Sum-rule bounds on the polarizability of HPN⁻

HPN⁻ lies in the yz plane, with z pointing from P to N and H on the +y side. It has P–H = 1.63 Å, P–N = 1.55 Å and ∠HPN = 113°. Ĥ is the Coulomb Hamiltonian of 8 electrons (16 more are frozen) in 8 orbitals: 8a′² 9a′² 2a″² 10a′² of Hartree–Fock (RHF) in aug-cc-pVDZ, and the 4 virtual combinations spanning their coupled response to an electric field along z. Its rounded integrals define a finite-basis problem, not the continuum one. Energies are in Eh, with totals counted from E(RHF) = −395.703 Eh. The Fock levels are 8a′ −0.272 (51% on N), 9a′ −0.213 (60% on N), 2a″ −0.161 (57% on P), 10a′ −0.092 (50% on N), v₁ 0.272, v₂ 0.332, v₃ 0.344 and v₄ 0.494. Percentages are uncertified weights of orbitals on atoms and, below, of vectors in excitations i → a of the RHF determinant (only the largest are listed).

ψ is the lowest of 924 ¹A′ states (in Cs). An excited state n, at ω above it, has strength s = |⟨n|Z|ψ⟩|², where Z sums the electrons' coordinates. Bound α_zz = 2Σs/ω in atomic units, from the sums m_k = Σsωᵏ, which are expectation values in ψ, and a sharp floor under ω. Bounds are rounded outwards. Widths are taken from the printed bounds; other table entries, intermediate steps and diagnostics use unrounded values.

Z takes ψ into 923 excited ¹A′ states, as 34% 2a″ → v₁, 29% 10a′ → v₃ and 19% 9a′ → v₂. The lowest (86% 10a′ → v₂) has ω ≥ Δ = 0.207. Both ψ and Δ come from an untimed diagonalization, and are then verified. The sums are m₀ = 8.58393, m₁ = 2.72221, m₂ = 0.936868 and m₃ = 0.372869. Putting every ω at Δ gives Unsöld's α_zz ≤ 2m₀/Δ = 17.168/0.207 ≈ 83.0. The mean is a₁ = m₁/m₀ = 0.31713, so by convexity α_zz ≥ 17.168/0.31713 ≈ 54.1. With the variance b₁² = m₂/m₀ − a₁² ≈ 0.00857, the worst case is a 2×2 matrix with elements a₁, b₁ and a* that has one level at Δ. That needs a* = 0.207 + 0.00857/(0.31713 − 0.207) ≈ 0.2848, so α_zz ≤ 17.168/(0.31713 − 0.00857/0.2848) ≈ 59.9. From m₃ the true element is a₂ ≈ 0.7126, and 17.168/(0.31713 − 0.00857/0.7126) ≈ 56.2 is a lower bound again. In general the sums through m_2k fix k Lanczos steps, and α_zz = 2m₀/(a₁ − b₁²/(a₂ − b₂²/…)). As the derivatives of 1/ω alternate in sign, this is too low when cut off after a_k (Gauss), and too high when closed by the a* that puts a pole at Δ (Radau):
k | a_k | b_k | a* | α_zz ≥ | ≤ | width/middle
1 | 0.3171 | 0.09258 | 0.2848 | 54.1 | 59.9 | 10%
2 | 0.7126 | 0.3405 | 0.4781 | 56.2 | 57.5 | 2.3%
3 | 0.9212 | 0.5002 | 0.7716 | 56.74 | 57.12 | 0.67%
4 | 1.357 | 0.5702 | 0.7625 | 56.90 | 57.02 | 0.21%
5 | 1.547 | 0.6397 | 0.7288 | 56.945 | 56.980 | 0.061%
6 | 1.858 | 1.096 | 1.270 | 56.954 | 56.969 | 0.026%

The 6 steps take 15 ms. At k = 2, Gauss puts the rounded strengths 8.179 at 0.297 and 0.405 at 0.733, and Radau 1.847 at 0.207, 6.621 at 0.336 and 0.116 at 0.964. The uncertified spectrum's main lines are 2.94 at 0.263 (62% 2a″ → v₁), 2.68 at 0.319 (68% 9a′ → v₂) and 1.12 at 0.366 (75% 8a′ → v₂). Radau's pole at Δ gives 31% of its bound, but the real level only 0.00074% of α_zz. The upper side has 41% of the unrounded slack. The oscillator strengths sum to 2m₁ = 5.44, against 8 active electrons.

For comparison, coupled Hartree–Fock with all electrons and all of aug-cc-pVDZ gives α_zz = 60.7 (uncertified). At a frequency ν < 0.207, 2/ω becomes 1/(ω − ν) + 1/(ω + ν). At k = 6, the ν² coefficient of α_zz lies in [694.5, 699.1], and α_zz(ν) in:
ν | k = 1 | k = 2 | k = 6
0.062 | [56.2, 63.9] | [58.7, 60.6] | [59.770, 59.809]
0.12 | [63.1, 79.8] | [67.1, 72.3] | [69.40, 69.67]
0.19 | [84.4, 251.2] | [94.7, 171.4] | [108, 124]

Changing ∠HPN from 113°, with new orbitals:
∠HPN | Δ | m₀ | a₁ | b₁ | α_zz at k = 1 | at k = 6
90° | 0.186 | 8.113 | 0.3143 | 0.0875 | [51.6, 57.4] | [54.059, 54.075]
120° | 0.199 | 8.846 | 0.3116 | 0.0938 | [56.7, 63.3] | [60.167, 60.190]

So α_zz rises at each step from 90° to 120°.